A donor and its image at an impenetrable interface

Let r₁ and r₂ be the distances from z = −5 and z = 5 on the axis. An electron is kept to z > 0, with ψ = 0 on the boundary and H = −½∇² + 0.25/r₁ − 1/r₂ (its own image is neglected), in effective atomic units. Enclose E, the lowest level with L_z = 2, in the 3D continuum.

Bounds are rounded outwards (lower ones down, upper ones up), as are the least and greatest ratios before they are added. Gaps come from the printed numbers.

Removing the wall and the repulsion gives E ≥ −1/18.

With ξ, η = (r₁ ± r₂)/10 and ψ = (x + iy)² f(ξ)g(η), 2r₁r₂(H − ε)ψ/ψ = α(ξ) + β(η), where
  αf = (1 − ξ²)f″ − 6ξf′ − (50εξ² + 7.5ξ)f,
  βg = (η² − 1)g″ + 6ηg′ + (50εη² − 12.5η)g.
For positive f and g that vanish at the wall, min α + min β ≥ 0 proves E ≥ ε, and max α + max β ≤ 0 proves E ≤ ε, since (H − ε)ψ/ψ then has one sign (Barta). Write ε = −p²/50. Put t = (ξ − 1)/(ξ + 1) in f and η = 1 − t in g, with derivatives in t from now on. The form f = e^(−pξ)(ξ + 1)^σ u(t), with σ = 3.75/p − 3, keeps α bounded. When a quotient's numerator and denominator are expanded in t^j(1 − t)^(n − j), it is a weighted mean of the ratios of their coefficients.

At p = 1.27:
  16129αu = −(16129t − 32258t² + 16129t³)u″ − (48387 − 115717.32t − 14605t²)u′ + (30235.9441 + 1488t)u,
  u = 1,
  α = (30235.9441 + 1488t)/16129,
  with ratios 30235.9441/16129 ≈ 1.875, 31723.9441/16129 ≈ 1.967.
  βg = −(2t − t²)g″ − (6 − 6t)g′ − (14.1129 − 15.7258t + 1.6129t²)g, and a finite β needs g″(1) = 0,
  g = (1 − t)(14 − 15t + 11t² − 5t³ + 3t⁴ − 2t⁵ + t⁶) = 14 − 29t + 26t² − 16t³ + 8t⁴ − 5t⁵ + 3t⁶ − t⁷,
  β = (−23.5806 + 15.8547t + 14.2905t² − 72.2582t³ + 159.2904t⁴ − 156.5323t⁵ + 33.5968t⁶ + 18.9516t⁷ − 1.6129t⁸)/(14 − 15t + 11t² − 5t³ + 3t⁴ − 2t⁵ + t⁶),
  with ratios −23.5806/14 ≈ −1.684, −172.7901/97 ≈ −1.781, −534.9834/298 ≈ −1.795, −974.0801/530 ≈ −1.838, −1083.3706/598 ≈ −1.812, −721.7418/439 ≈ −1.644, −315.7903/205 ≈ −1.540, −99.5/56 ≈ −1.777, −12/7 ≈ −1.714.
Since 1.87 − 1.84 > 0, E ≥ −0.03226.

At p = 1.25:
  αu = −(t − 2t² + t³)u″ − (3 − 7t − t²)u′ + 1.5625u,
  u = 1,
  α = 1.5625,
  with ratios 1.5625/1 ≈ 1.563.
  16βg = −(32t − 16t²)g″ − (96 − 96t)g′ − (225 − 250t + 25t²)g,
  g = (1 − t)(14 − 15t + 12t² − 9t³ + 9t⁴ − 6t⁵ + 2t⁶) = 14 − 29t + 27t² − 21t³ + 18t⁴ − 15t⁵ + 8t⁶ − 2t⁷,
  β = (−366 − 37t + 2416t² − 7272t³ + 9921t⁴ − 5967t⁵ + 513t⁶ + 650t⁷ − 50t⁸)/[16(14 − 15t + 12t² − 9t³ + 9t⁴ − 6t⁵ + 2t⁶)],
  with ratios −366/224 ≈ −1.634, −2965/1552 ≈ −1.910, −8091/4784 ≈ −1.691, −14049/8512 ≈ −1.650, −17114/9584 ≈ −1.786, −12474/7024 ≈ −1.776, −5367/3280 ≈ −1.636, −1592/896 ≈ −1.777, −192/112 ≈ −1.714.
Since 1.57 − 1.63 < 0, E ≤ −0.03125.

Polynomials fitted to flatten α and β do better, and are checked exactly. Numerical solutions guide the fits and each ε. The ranges are taken at ε ≈ E, and gaps are relative to the free level's binding 1/18 for charge 1.
degree | range of α | range of β | lower | upper | relative gap | seconds
2 | 1.4e-6 | 14 | −0.071 | −0.012 | 1.1 | 0.1
3 | 4.0e-8 | 1.6 | −0.0343 | −0.0289 | 0.097 | 0.1
4 | 2.0e-9 | 1.3 | −0.0341 | −0.0297 | 0.079 | 0.1
6 | 1.3e-11 | 0.068 | −0.03189 | −0.03166 | 0.0041 | 0.1
8 | 1.9e-13 | 0.0039 | −0.031786 | −0.031773 | 2.3e-4 | 0.1
11 | 1.7e-15 | 4.4e-5 | −0.03177946 | −0.03177931 | 2.7e-6 | 0.2
15 | 1.3e-15 | 8.7e-8 | −0.03177938552 | −0.03177938524 | 5.0e-9 | 0.2
α and β approach the separation constants 1.747 and −1.747 (uncertified).

Varying the nucleus's z:
nucleus's z | lower | upper
3.5 | −0.026562 | −0.026561
4.5 | −0.030054 | −0.030053
5 | −0.031780 | −0.031779
7 | −0.037738 | −0.037737